Quantum bond vibrations in a C₁₂H₆ skeleton with two four-membered rings, one five-membered ring and one six-membered ring

In a Su–Schrieffer–Heeger model without Coulomb terms, 12 π electrons in all, each of spin ½, move on 12 carbon atoms, bonded along 1–2–3–4–5–6–7–8–9–10–1, 2–9, 4–12–11–6, 5–8. The one-electron matrix h has −t on each of the 15 bonds, and each t is the coordinate of its own untruncated oscillator, with the potential (t − 1)²/κ and the quantum ω. In units of an unstrained bond's hopping, κ = 0.8 and ω = 0.05. Enclose the ground energy E, counted from the free oscillators' zero-point energy.

Bounds are rounded outwards (lower ones down, upper ones up), and both terms of a bond's energy are rounded so as to lower it. The tables' gaps come from the printed numbers.

At t = 1, det(x + h) = (x − 1)(x¹¹ + x¹⁰ − 14x⁹ − 14x⁸ + 63x⁷ + 61x⁶ − 100x⁵ − 88x⁴ + 36x³ + 22x² − 3x − 1). The occupied Hückel levels are −2.613, −2.064, −1.571, −1.000, −0.517, −0.280, which before rounding give −16.091. A Lewis structure that doubles 1–10, 2–3, 4–5, 6–7, 8–9, 11–12, at t = 1.8, gives E ≤ −6·2.8 = −16.8.

At any geometry the electrons' energy is at least −tr|X|, with X = h − μ, and tr|X| ≤ tr(A + XA⁻¹X)/2 for every matrix A > 0. That is quadratic in the t's, so H lies above a set of softened harmonic oscillators. For μ = 0 and a diagonal A, each atom adds −A/2. A bond gains −ct², with c the mean of 1/A on its two atoms, and its ground energy is −c/(1 − κc) + (ω/2)(√(1 − κc) − 1).
A = 2.4, as in McClelland's bound, gives E ≥ −12·1.2 − 15(0.625 + 0.0046) = −23.844. Better, take A = 2.2 on the six atoms with two bonds and 2.6 on the six atoms with three bonds:
two bonds of type 2–2: c = 5/11, 1 − κc = 7/11, energy −0.7143 − 0.0051
eight bonds of type 2–3: c = 60/143, 1 − κc = 95/143, energy −0.6316 − 0.0047
five bonds of type 3–3: c = 5/13, 1 − κc = 9/13, energy −0.5556 − 0.0042
So E ≥ −(6·2.2 + 6·2.6)/2 − 2·0.7194 − 8·0.6363 − 5·0.5598 = −23.7282.

From above, relaxing the bonds to t = 1 + κp, with p the bond order, moves the levels to −3.69, −2.90, −2.22, −1.61, −0.92, −0.68, at an elastic cost of 4.055. From the unrounded levels, that determinant gives E ≤ −19.968, and mixing in states with one phonon and one electron–hole pair gives E ≤ −19.998 (30 ms). The unrounded levels' HOMO–LUMO gap goes from 0.465 to 1.158. The tables give upper minus lower bound relative to the upper bound's gain over Hückel, here 3.907. The choice A = |X|, with μ at the Fermi level, makes the inequality exact at one geometry. At the relaxed one its diagonal is 1.82, 2.16, 1.93, 2.27, 2.02, 2.16, 1.68, 2.18, 2.09, 1.84, 1.96, 1.91. The first two rows are worked above, and each later bound is a separate certificate with a full matrix A.
A | E ≥ | gap
a number | −23.844 | 98%
by number of bonds | −23.7282 | 95%
|X| with every t ≈ 1.42 | no bound: the oscillators are unstable | undefined
|X| at the relaxed geometry | −20.114 | 3.0%
optimized (0.1 s) | −20.111 | 2.9%

At the relaxed geometry the comparison potential touches the true one and is convex, so for classical nuclei that geometry is the global minimum (to 10⁻⁶ in energy). The optimized A leaves frequencies of 0.26, 0.34, 0.51, 0.56, 0.57, 0.59, 0.61, 0.63, 0.66, 0.70, 0.72, 0.76, 0.80, 0.83, 0.85 times ω. Against the determinant it loses 0.143, 1.6% of that in the potential's minimum and 98.4% in zero-point energy, while the phonon admixture gains 0.030. Uncertified:
bonds | Hückel p | relaxed t | mean t in the lower bound
1–2 | 0.38 | 1.20 | 1.21
1–10 | 0.75 | 1.71 | 1.70
2–3 | 0.76 | 1.66 | 1.65
2–9 | 0.36 | 1.31 | 1.30
3–4 | 0.47 | 1.34 | 1.35
4–5 | 0.65 | 1.59 | 1.57
4–12 | 0.48 | 1.32 | 1.33
5–6 | 0.39 | 1.21 | 1.22
5–8 | 0.37 | 1.32 | 1.32
6–7 | 0.61 | 1.63 | 1.60
6–11 | 0.52 | 1.34 | 1.35
7–8 | 0.45 | 1.24 | 1.26
8–9 | 0.70 | 1.63 | 1.61
9–10 | 0.40 | 1.21 | 1.22
11–12 | 0.75 | 1.67 | 1.65

one change | range of relaxed t | E ≥, relaxed A | E ≥, optimized A | E ≤ | gap
ω = 0.03 | as above | −20.056 | −20.055 | −19.986 | 1.8%
ω = 0.3 | as above | −20.838 | −20.769 | −20.127 | 16%
ω = 0.5 | as above | −21.418 | −21.248 | −20.213 | 25%
ω = 1 | as above | −22.867 | −22.328 | −20.382 | 45%
κ = 0.1 | 1.04 to 1.08 | −16.584 | −16.583 | −16.563 | 4.2%
κ = 0.2 | 1.07 to 1.16 | −17.078 | −17.077 | −17.039 | 4.0%
κ = 0.3 | 1.10 to 1.24 | −17.575 | −17.574 | −17.520 | 3.8%
κ = 1.2 | 1.24 to 2.11 | unstable | −22.213 | −22.068 | 2.4%
κ = 1.5 | 1.27 to 2.41 | unstable | −23.828 | −23.660 | 2.2%